Order of two Bloch levels at k = (1/2, 0) in an oblique lattice with plane group p2

A particle in the infinite continuum has H = −∇² + V, with

V = 0.8 C₁ − 0.5 C₂ − 0.8 C₃
C₁ = cos x
C₂ = cos y
C₃ = cos(x + y)

The coordinates are the phases bᵢ·r of the cell's reciprocal basis, so ∇² = ∂x² + 0.5∂x∂y + 1.25∂y², with energies in units of ħ²b₁²/2m. Reciprocal vectors G = (h, j) have integer entries, and |G|² = h² + 0.5hj + 1.25j².

At Bloch vector k = (1/2, 0), sector A is even under (x, y) → (−x, −y). Sector B is odd under (−x, −y). Bound their lowest levels, E_A and E_B, and Δ = E_B − E_A.

Bounds are rounded outwards (lower ones down, upper ones up). Percentages and bounds on Δ come from the printed numbers.

Term by term V ≥ −(0.8×1 + 0.5×1 + 0.8×1) = −2.1, and subdividing the cell proves V ≥ v = −1.15.

Sector A has symmetrized waves of kinetic energy 0.25, 1.25, 1.75, …, of which seven are needed.

function | kinetic energy t | mean square
f₁ = cos(x/2) | 0.25 | 1/2
f₂ = cos(x/2 − y) | 1.25 | 1/2
f₃ = cos(x/2 + y) | 1.75 | 1/2
f₄ = cos(3x/2) | 2.25 | 1/2
f₅ = cos(3x/2 + y) | 4.25 | 1/2
f₆ = cos(x/2 + 2y) | 5.75 | 1/2
f₇ = cos(3x/2 + 2y) | 8.75 | 1/2

C₁f₁ = (1/2) f₁ + (1/2) f₄
C₂f₁ = (1/2) f₂ + (1/2) f₃
C₃f₁ = (1/2) f₃ + (1/2) f₅
Vf₁ = 0.4 f₁ − 0.25 f₂ − 0.65 f₃ + 0.4 f₄ − 0.4 f₅
C₁f₃ = (1/2) f₂ + (1/2) f₅
C₂f₃ = (1/2) f₁ + (1/2) f₆
C₃f₃ = (1/2) f₁ + (1/2) f₇
Vf₃ = −0.65 f₁ + 0.4 f₂ + 0.4 f₅ − 0.25 f₆ − 0.4 f₇

So f₁ has energy θ = 0.25 + 0.4 = 0.65, and squared couplings (after normalization) w₂ = 0.25² = 0.0625, w₃ = 0.65² = 0.4225, w₄ = 0.4² = 0.16 and w₅ = 0.4² = 0.16. Orthogonal to f₁ and f₃, H ≥ t + v ≥ 1.25 − 1.15 = 0.1. So E = −0.037 is a lower bound if the Schur complement of H − E on f₁ and f₃ is nonnegative. Each other function lowers that by at most the product of its couplings over t + v − E, which leaves 1/2 × [[a, b], [b, c]], with
a = 0.687 − 0.0625/0.137 − 0.16/1.137 − 0.16/3.137 ≥ 0.039
c = 1.787 − 0.16/0.137 − 0.16/3.137 − 0.0625/4.637 − 0.16/7.637 ≥ 0.5336
|b| = |−0.65 + 0.1/0.137 + 0.16/3.137| ≤ 0.131
As a > 0 and ac ≥ b², E_A ≥ −0.037. From above, f₁ + u f₃ has energy (0.65 − 1.3 u + 1.75 u²)/(1 + u²), and u = 0.46 gives E_A ≤ 0.349.

Sector B starts at t = 0.25, 1.25, 1.75, …, of which eight are needed.

function | t | mean square
g₁ = sin(x/2) | 0.25 | 1/2
g₂ = sin(x/2 − y) | 1.25 | 1/2
g₃ = sin(x/2 + y) | 1.75 | 1/2
g₄ = sin(3x/2) | 2.25 | 1/2
g₅ = sin(3x/2 − y) | 2.75 | 1/2
g₆ = sin(3x/2 + y) | 4.25 | 1/2
g₇ = sin(5x/2) | 6.25 | 1/2
g₈ = sin(5x/2 + y) | 8.75 | 1/2

C₁g₁ = −(1/2) g₁ + (1/2) g₄
C₂g₁ = (1/2) g₂ + (1/2) g₃
C₃g₁ = −(1/2) g₃ + (1/2) g₆
Vg₁ = −0.4 g₁ − 0.25 g₂ + 0.15 g₃ + 0.4 g₄ − 0.4 g₆
C₁g₄ = (1/2) g₁ + (1/2) g₇
C₂g₄ = (1/2) g₅ + (1/2) g₆
C₃g₄ = (1/2) g₂ + (1/2) g₈
Vg₄ = 0.4 g₁ − 0.4 g₂ − 0.25 g₅ − 0.25 g₆ + 0.4 g₇ − 0.4 g₈

Here θ = 0.25 − 0.4 = −0.15, and w₂ = 0.25² = 0.0625, w₃ = 0.15² = 0.0225, w₄ = 0.4² = 0.16 and w₆ = 0.4² = 0.16. Keeping g₁ and g₄, with E = −0.366 below 1.25 − 1.15:
a = 0.216 − 0.0625/0.466 − 0.0225/0.966 − 0.16/3.466 ≥ 0.0124
c = 2.616 − 0.16/0.466 − 0.0625/1.966 − 0.0625/3.466 − 0.16/5.466 − 0.16/7.966 ≥ 2.1734
|b| = |0.4 − 0.1/0.466 − 0.1/3.466| ≤ 0.1566
As a > 0 and ac ≥ b², E_B ≥ −0.366. From above, g₁ + u g₄ has energy (−0.15 + 0.8 u + 2.25 u²)/(1 + u²), and u = −0.16 gives E_B ≤ −0.214.

So far −0.715 ≤ Δ ≤ −0.177, which already puts B lower. Now let P project on a sector's n functions of least kinetic energy, listed above or not. Ritz's upper bound ignores the rest. Schur's lower bound keeps the couplings to them, but lowers V to −1.15 among them. Aronszajn's lowers W = V + 1.15 ≥ 0 to WP(PWP)⁻¹PW, and also bounds the second level, which Temple's inequality needs.

sector | n | Ritz (upper) | Schur | Aronszajn | Temple | (upper − best lower)/splitting | time
A | 1 | 0.65 | −0.23 | −0.05 | no bound | 128% | 3 ms
A | 3 | 0.35 | 0.17 | 0.21 | −0.13 | 26% | 4 ms
A | 7 | 0.2740 | 0.2658 | 0.2663 | 0.1905 | 1.4% | 3 ms
A | 16 | 0.267508 | 0.267483 | 0.267483 | 0.266925 | 0.0046% | 3 ms
A | 36 | 0.26748576 | 0.26748573 | 0.26748573 | 0.26748517 | 5.5×10⁻⁶% | 5 ms
B | 1 | −0.15 | −0.44 | −0.37 | −1.26 | 40% | 3 ms
B | 3 | −0.19 | −0.34 | −0.31 | −0.52 | 22% | 3 ms
B | 7 | −0.2779 | −0.2802 | −0.2801 | −0.2906 | 0.40% | 4 ms
B | 16 | −0.279689 | −0.279776 | −0.279773 | −0.280667 | 0.015% | 3 ms
B | 36 | −0.27976836 | −0.27976840 | −0.27976840 | −0.27976910 | 7.3×10⁻⁶% | 6 ms

Hence −0.54725416 ≤ Δ ≤ −0.54725409, and B is lower. Among all the levels at this k (uncertified), E_A is band 2 and E_B is band 1.

First-order perturbation theory gives Δ = −0.8. Second order gives 0.65 − 0.0625/1 − 0.4225/1.5 − 0.16/2 − 0.16/4 ≈ 0.186 for A, which is provably too low, by about 15% of |Δ|. For B it gives −0.15 − 0.0625/1 − 0.0225/1.5 − 0.16/2 − 0.16/4 ≈ −0.348, which is provably too low, by about 12% of |Δ|.

Against E_A ≈ 0.26749, at n = 7 the Ritz value, 0.27392, is 0.00643 too high and the Schur bound, 0.26581, is 0.00168 too low. The omitted part of the state has mean kinetic energy 7.4 and mean potential 0.3 (uncertified), where the bound assumes −1.15. Giving every omitted function the least of their kinetic energies, 5.75, makes the Schur bound 0.26225, which multiplies its error by 3.1. Using the floor −2.1 instead makes the Schur bound 0.26415, which multiplies its error by 2.0.